13 repelling beads joined by 16 springs

Classical beads a to m move in three dimensions. Each of the springs ab, bc, bl, bm, cd, de, df, dm, fg, gh, gi, gm, ij, jk, jl, jm has the energy r²/2, and each of the 78 pairs of beads adds 1/r, r being their distance. Springs can cross. Enclose the lowest energy E₀.

Bounds are rounded outwards (lower ones down, upper ones up), the best c down, and energies in other dimensions up. Gaps come from the printed bounds.

For any w > 0, 1/r ≥ m(w) − wr²/2 with m = (3/2)w^(1/3), and equality at w = 1/r³. Giving each pair a weight w leaves Σ m(w) plus a quadratic form in the positions, with the matrix Ω = L − L(w), where L is the springs' graph Laplacian and L(w) that of the weights. So Ω ⪰ 0 proves E₀ ≥ Σ m(w).

Equal weights. The degrees are 1, 4, 2, 4, 1, 2, 4, 1, 2, 4, 1, 2, 4, and det(λ − L) = λ(λ − 2)(λ² − 5λ + 3)(λ³ − 7λ² + 11λ − 4)²(λ³ − 11λ² + 33λ − 26). Its lowest nonzero root, 0.5272, must cover the eigenvalue 13w of L(w), so w = 0.04055 (rounded down) and E₀ ≥ 40.19.

Paths. There are 16, 26, 20, 16 pairs at graph distances D = 1, 2, 3, 4. Try w = c/D³. By Cauchy–Schwarz a pair's r² is at most D times the sum of r² along a shortest path, so it loads each spring there by c/D², shared equally among such paths. The loads, divided by c, are
bm dm gm jm: 1 + 4/4 + (20/3)/9 + (16/3)/16 = 3.0741
ab de gh jk: 1 + 3/4 + 3/9 + 5/16 = 2.3958
bc bl cd df fg gi ij jl: 1 + 3/4 + (8/3)/9 + (17/6)/16 = 2.2234
Loads up to 1 keep Ω ⪰ 0, so c ≈ 0.3253. The unrounded c gives m ≈ 1.0316, 0.5158, 0.3439, 0.2579 and E₀ ≥ 40.92. Testing Ω directly allows c = 0.4816, for 46.63.

Free weights. E is convex in the Gram matrix of the beads, so its minimum in 12 dimensions is easy to find, and its unrounded distances give the best w, here rounded down.
pairs | D | r | w | m
ab de gh jk | 1 | 1.387 | 0.374 | 1.08072
bc bl cd df fg gi ij jl | 1 | 1.328 | 0.426 | 1.12865
bm dm gm jm | 1 | 1.597 | 0.245 | 0.93860
ac al ce ef fh hi ik kl | 2 | 2.129 | 0.103 | 0.70313
am em hm km | 2 | 2.985 | 0.0376 | 0.50252
bd bj dg gj | 2 | 2.259 | 0.0867 | 0.66389
bg dj | 2 | 3.195 | 0.0306 | 0.46917
cf cl fi il | 2 | 2.586 | 0.0578 | 0.57996
cm fm im lm | 2 | 1.829 | 0.163 | 0.81938
ad aj be bk dh eg gk hj | 3 | 3.385 | 0.0257 | 0.44266
ag bh dk ej | 3 | 4.582 | 0.0103 | 0.32637
bf bi cg cj di dl fj gl | 3 | 3.166 | 0.0314 | 0.47323
ae ak eh hk | 4 | 4.221 | 0.0132 | 0.35450
af ai ch ck ei el fk hl | 4 | 4.469 | 0.0112 | 0.33561
ah ek | 4 | 5.969 | 0.0047 | 0.25126
ci fl | 4 | 3.657 | 0.0204 | 0.40986
Ω has the diagonal 0.267, 2.201, 0.558, 2.201, 0.267, 0.558, 2.201, 0.267, 0.558, 2.201, 0.267, 0.558, 2.218, and exact elimination finds only the positive pivots 0.267, 0.734, 0.367, 1.44, 0.07, 0.284, 1.32, 0.06, 0.202, 0.693, 0.008, 0.01. So E₀ ≥ 47.990. Weights of 14 digits (0.02 s) give 48.031172, and with the best of 150 descents in 3D,
48.031172 ≤ E₀ ≤ 48.031173.

Relative to the upper bound, the gap is 16% with equal weights, 15% with paths, 2.9% with the best c and under 0.0001% with free weights. The relaxed optimum spans 2 dimensions (numerically), with Σx² = 29.6, 29.6 along its principal axes. In a ground state the form ½ Σ Ω_ij x_i·x_j of the 14-digit weights can't exceed their gap, 1×10⁻⁶. Past its lowest 3, the eigenvalues of that Ω exceed 0.024, so the squared distances from a plane sum to at most 9×10⁻⁵. In 1D the best found is 68.354.